Confining the equilibrium size of ¹A₁g in two electrons on six charges 1/2 (regular octahedron)

Two electrons move in the continuum around fixed point charges: X(1) and X(2) are the poles of a regular octahedron with every edge R, and X(3), X(4), X(5) and X(6) go round its equator. In atomic units Ĥ = h₁ + h₂ + 1/r₁₂ + C/R, with h = −∇²/2 − (1/2)/r_X(1) − (1/2)/r_X(2) − (1/2)/r_X(3) − (1/2)/r_X(4) − (1/2)/r_X(5) − (1/2)/r_X(6). Here C/R is the centres' exact repulsion, so C is 12·(1/4)/1 + 3·(1/4)/1.414 ≈ 3.530. The point group is Oh, with X(1) at (0, 0.71, 0)R and the others placed by symmetry. E(R) is the lowest level in ¹A₁g (totally symmetric). Where is its minimum, with the shape held fixed?

Bounds are rounded outwards (lower ones down, upper ones up), C is rounded down in the bound for small R, and each chord's constant term comes from its rounded slope. Gaps and percentages come from the printed numbers, and the gaps are rounded up.

At each size, h is replaced by certified lower bounds on its levels, and 1/r₁₂ by the smaller (Q r₁₂ Q)⁻¹ on a set Q of orbital pairs. That is Bazley's lower bound on E, and it also gives a ρ below the next level. A normalized ψ of K correlated Gaussians gives the upper bound λ, with residual r = (Ĥ − λ)ψ. For a shift c that makes Ĥ + c positive, (Ĥ − E)(Ĥ − ρ)/(Ĥ + c) ≥ 0. This weighted form of Temple's inequality puts E within the gap μ(ρ + c)/(ρ − λ) of λ, for a certified μ ≥ ⟨r|(Ĥ + c)⁻¹|r⟩, rounded up far enough to cover the rounding of λ. An uncertified scan with a small basis locates the well and guides the choice of sizes. At R = 2.34, where ρ = −0.141 and c = 1.762:

K | λ | weighted gap
8 | −0.58415 | 0.000740·1.621/0.44315 ≤ 0.00271
16 | −0.584408 | 8.13×10⁻⁵·1.621/0.443408 ≤ 0.000298
32 | −0.5844350 | 6.16×10⁻⁶·1.621/0.4434350 ≤ 0.0000226
64 | −0.58443694 | 5.48×10⁻⁷·1.621/0.44343694 ≤ 0.00000201

The well's lowest upper bound is U = −0.58443694, at R = 2.34. Other sizes, each with its own c, can do with fewer Gaussians where they lie well above that:

R | Bazley | ρ | K | λ | weighted gap | best lower bound L | seconds
1.3 | −0.4155 | 0.443 | 8 | −0.39033 | 0.000758·3.028/0.83333 ≤ 0.00276 | −0.39309 | 12
2.12 | −0.5983 | −0.089 | 16 | −0.580680 | 8.51×10⁻⁵·1.776/0.491680 ≤ 0.000308 | −0.580988 | 11
2.3 | −0.5991 | −0.141 | 64 | −0.58434453 | 5.22×10⁻⁷·1.635/0.44334453 ≤ 0.00000193 | −0.58434646 | 93
2.329 | −0.5990 | −0.139 | 64 | −0.58443358 | 5.27×10⁻⁷·1.636/0.44543358 ≤ 0.00000194 | −0.58443552 | 91
2.34 | −0.5988 | −0.141 | 64 | −0.58443694 | 5.48×10⁻⁷·1.621/0.44343694 ≤ 0.00000201 | −0.58443895 | 91
2.345 | −0.5988 | −0.142 | 64 | −0.58443311 | 5.61×10⁻⁷·1.623/0.44243311 ≤ 0.00000206 | −0.58443517 | 95
2.38 | −0.5981 | −0.150 | 64 | −0.58431631 | 5.43×10⁻⁷·1.597/0.43431631 ≤ 0.00000200 | −0.58431831 | 96
2.6 | −0.5920 | −0.186 | 16 | −0.580560 | 7.03×10⁻⁵·1.487/0.394560 ≤ 0.000265 | −0.580825 | 13
4.3 | −0.5016 | −0.348 | 8 | −0.49762 | 0.000679·0.791/0.14962 ≤ 0.00359 | −0.50121 | 10
9 | −0.3413 | −0.291 | 8 | −0.34041 | 0.000857·1.067/0.04941 ≤ 0.01851 | −0.3413 | 11
19 | −0.2948 | −0.296 | 8 | −0.275 | no bound | −0.2948 | 15

Scaling lengths by R turns R²Ĥ into a kinetic energy plus R times a fixed potential, so R²E is concave and lies above its chords. Between sizes a and b, R²(E − U) is therefore at least its own chord less |U|(R − a)(b − R). Give each size with L > U the reach w = R√((L − U)/|U|), rounded down. By Cauchy–Schwarz, E stays above U between two sizes whose reaches add up to more than the step between them:

R | L − U | w | w + next w, against the step
1.3 | 0.19134694 | 0.743 | 0.905 > 0.82
2.12 | 0.00344894 | 0.162 | 0.1906 > 0.18
2.3 | 0.00009048 | 0.0286 | 0.03223 > 0.029
2.329 | 0.00000142 | 0.00363 | —
2.34 | −0.00000201 | no reach | —
2.345 | 0.00000177 | 0.00408 | 0.03798 > 0.035
2.38 | 0.00011863 | 0.0339 | 0.2379 > 0.22
2.6 | 0.00361194 | 0.204 | 1.824 > 1.7
4.3 | 0.08322694 | 1.62 | 7.42 > 4.7
9 | 0.24313694 | 5.8 | 19.1 > 10
19 | 0.28963694 | 13.3 | —

For small R, uniting the centres and dropping the electrons' repulsion (1s², charge 3) gives E ≥ −9 + 3.5303/R, which is at least −0.18 up to R = 0.4. Its reach there is 0.332, and 1.075 > 0.9 joins it to R = 1.3. For large R, the lowest level of h is above −0.2507 at R = 19 and never falls on stretching (Lieb and Simon), so from there on E ≥ −0.5014 > U. Over all R, then, E is lowest between R = 2.329 and 2.345 (±0.34%). The chords there, rounded down to R²E ≥ 3.18906829 − 2.73043684R and 3.19726386 − 2.73393922R, keep E above −0.5844408 and −0.5844390, so that minimum is in [−0.5844408, −0.58443694]. The minimum is between 0.33443694 and 0.3344408 below separated centres with one 1s electron on a charge 1/2 and one 1s electron on another charge 1/2 (−1/8 − 1/8 = −0.25), a depth known to ±0.00058%. Other ways of breaking up, or of changing shape, may lie lower. Bazley's bounds alone first exceed U at R = 1.3 and 4.3, going outwards.